Closed walks for free fermions on a graph of eight sites and eight bonds

Each site has one fermion mode, and the number of particles is free. Enclose the lowest eigenvalue E₀ of
  (a) H = (−c₁†c₂ − 2c₂†c₃ − c₂†c₄ − c₃†c₅ − c₄†c₆ − c₅†c₇ − 2c₆†c₇ − c₆†c₈ + h.c.)
  (b) H = (−c₁†c₂ − 2c₂†c₃ − 2c₂†c₄ + c₃†c₅ − 2c₄†c₆ + c₅†c₇ − 2c₆†c₇ − c₆†c₈ + h.c.)
  (c) H = (−c₁†c₂ + c₂†c₃ + c₂†c₄ + c₃†c₅ + c₄†c₆ + c₅†c₇ + c₆†c₇ − c₆†c₈ + h.c.)

Bounds, including intermediate ones, are rounded outwards (lower ones down, upper ones up). Percentages come from the rounded numbers as printed.

(a) Let T be the one-particle matrix. Filling its negative levels gives E₀ = (tr T − S)/2, with S = tr |T|. S is bounded through the traces of powers of T, which are sums over closed walks. Here tr T = 0. Applied to each site's unit vector, T, T² and T³ give
  site 1 (and 8, in another order): (0, −1, 0, 0, 0, 0, 0, 0), (1, 0, 2, 1, 0, 0, 0, 0), (0, −6, 0, 0, −2, −1, 0, 0)
  site 2 (and 6): (−1, 0, −2, −1, 0, 0, 0, 0), (0, 6, 0, 0, 2, 1, 0, 0), (−6, 0, −14, −7, 0, 0, −4, −1)
  site 3 (and 7): (0, −2, 0, 0, −1, 0, 0, 0), (2, 0, 5, 2, 0, 0, 1, 0), (0, −14, 0, 0, −6, −4, 0, 0)
  site 4: (0, −1, 0, 0, 0, −1, 0, 0), (1, 0, 2, 2, 0, 0, 2, 1), (0, −7, 0, 0, −4, −7, 0, 0)
  site 5: (0, 0, −1, 0, 0, 0, −1, 0), (0, 2, 0, 0, 2, 2, 0, 0), (−2, 0, −6, −4, 0, 0, −6, −2)
Their squared norms add up to tr T² = 2 + 2·6 + 2·5 + 2 + 2 = 28, tr T⁴ = 2·6 + 2·41 + 2·34 + 14 + 12 = 188 and tr T⁶ = 2·41 + 2·298 + 2·248 + 114 + 96 = 1384. By Hölder's inequality, √((tr T²)³/tr T⁴) ≤ S ≤ √(n tr T²) for n sites. That is √(28³/188) ≤ S ≤ √(8·28), or 10.8058 ≤ S ≤ 14.9667.

By the rows' sums of absolute values, every level has a size x between 0 and 4. Sum over the levels a polynomial that is nonnegative there, and whose only odd power is x:
  (2x − 3)²(4 − x)(x + 7) = −4x⁴ + 139x² − 363x + 252, so S ≤ (−4·188 + 139·28 + 252·8)/363 = 5156/363 ≤ 14.2039
  (2x² − 7x + 4)²(4x² + 28x + 57) = 16x⁶ − 296x⁴ + 2201x² − 2744x + 912, so S ≤ (16·1384 − 296·188 + 2201·28 + 912·8)/2744 = 1265/98 ≤ 12.9082
  x(2x − 5)²(4 − x)(36x² + 324x + 845) = −144x⁶ + 4504x⁴ − 56325x² + 84500x, so S ≥ (144·1384 − 4504·188 + 56325·28)/84500 ≥ 11.0017
Finally, E₀ = −S/2.

Hence −6.4541 ≤ E₀ ≤ −5.5008, a gap of 17% of the upper bound's depth below the spectrum's mean (at 0). Numerically (uncertified) E₀ ≈ −5.9642, so the lower bound has 51% of the slack.

(b) Here tr T = 0. Applied to each site's unit vector, T, T² and T³ give
  site 1 (and 8): (0, −1, 0, 0, 0, 0, 0, 0), (1, 0, 2, 2, 0, 0, 0, 0), (0, −9, 0, 0, 2, −4, 0, 0)
  site 2 (and 6): (−1, 0, −2, −2, 0, 0, 0, 0), (0, 9, 0, 0, −2, 4, 0, 0), (−9, 0, −20, −26, 0, 0, −10, −4)
  site 3 (and 7): (0, −2, 0, 0, 1, 0, 0, 0), (2, 0, 5, 4, 0, 0, 1, 0), (0, −20, 0, 0, 6, −10, 0, 0)
  site 4: (0, −2, 0, 0, 0, −2, 0, 0), (2, 0, 4, 8, 0, 0, 4, 2), (0, −26, 0, 0, 8, −26, 0, 0)
  site 5: (0, 0, 1, 0, 0, 0, 1, 0), (0, −2, 0, 0, 2, −2, 0, 0), (2, 0, 6, 8, 0, 0, 6, 2)
So tr T² = 2 + 2·9 + 2·5 + 8 + 2 = 40, tr T⁴ = 2·9 + 2·101 + 2·46 + 104 + 12 = 428 and tr T⁶ = 2·101 + 2·1273 + 2·536 + 1416 + 144 = 5380. By Hölder's inequality, √(40³/428) ≤ S ≤ √(8·40), or 12.2283 ≤ S ≤ 17.8886.

Now x ≤ 5:
  (x − 2)²(5 − x)(x + 9) = −x⁴ + 57x² − 196x + 180, so S ≤ (−428 + 57·40 + 180·8)/196 = 823/49 ≤ 16.7960
  (x² − 5x + 5)²(x² + 10x + 30) = x⁶ − 35x⁴ + 575x² − 1250x + 750, so S ≤ (5380 − 35·428 + 575·40 + 750·8)/1250 = 15.52
  x(x − 3)²(5 − x)(11x² + 121x + 384) = −11x⁶ + 518x⁴ − 9531x² + 17280x, so S ≥ (11·5380 − 518·428 + 9531·40)/17280 ≥ 12.6571
Finally, E₀ = −S/2.

Hence −7.76 ≤ E₀ ≤ −6.3285, a gap of 23% of the upper bound's depth below the spectrum's mean (at 0). Numerically E₀ ≈ −7.0822, so the upper bound has 53% of the slack.

(c) Here tr T = 0. Applied to each site's unit vector, T, T² and T³ give
  site 1 (and 8): (0, −1, 0, 0, 0, 0, 0, 0), (1, 0, −1, −1, 0, 0, 0, 0), (0, −3, 0, 0, −1, −1, 0, 0)
  site 2 (and 6): (−1, 0, 1, 1, 0, 0, 0, 0), (0, 3, 0, 0, 1, 1, 0, 0), (−3, 0, 4, 4, 0, 0, 2, −1)
  site 3 (and 7): (0, 1, 0, 0, 1, 0, 0, 0), (−1, 0, 2, 1, 0, 0, 1, 0), (0, 4, 0, 0, 3, 2, 0, 0)
  site 4: (0, 1, 0, 0, 0, 1, 0, 0), (−1, 0, 1, 2, 0, 0, 1, −1), (0, 4, 0, 0, 2, 4, 0, 0)
  site 5: (0, 0, 1, 0, 0, 0, 1, 0), (0, 1, 0, 0, 2, 1, 0, 0), (−1, 0, 3, 2, 0, 0, 3, −1)
So tr T² = 2 + 2·3 + 2·2 + 2 + 2 = 16, tr T⁴ = 2·3 + 2·11 + 2·7 + 8 + 6 = 56 and tr T⁶ = 2·11 + 2·46 + 2·29 + 36 + 24 = 232. By Hölder's inequality, √(16³/56) ≤ S ≤ √(8·16), or 8.5523 ≤ S ≤ 11.3138.

Now x ≤ 3:
  (2x − 3)²(3 − x)(x + 6) = −4x⁴ + 99x² − 243x + 162, so S ≤ (−4·56 + 99·16 + 162·8)/243 = 2656/243 ≤ 10.9301
  (x² − 3x + 2)²(x² + 6x + 11) = x⁶ − 12x⁴ + 75x² − 108x + 44, so S ≤ (232 − 12·56 + 75·16 + 44·8)/108 = 278/27 ≤ 10.2963
  x(x − 2)²(3 − x)(7x² + 49x + 100) = −7x⁶ + 131x⁴ − 1012x² + 1200x, so S ≥ (7·232 − 131·56 + 1012·16)/1200 = 131/15 ≥ 8.7333
Finally, E₀ = −S/2.

Hence −5.1482 ≤ E₀ ≤ −4.3666, a gap of 18% of the upper bound's depth below the spectrum's mean (at 0). Numerically E₀ ≈ −4.7156, so the lower bound has 55% of the slack.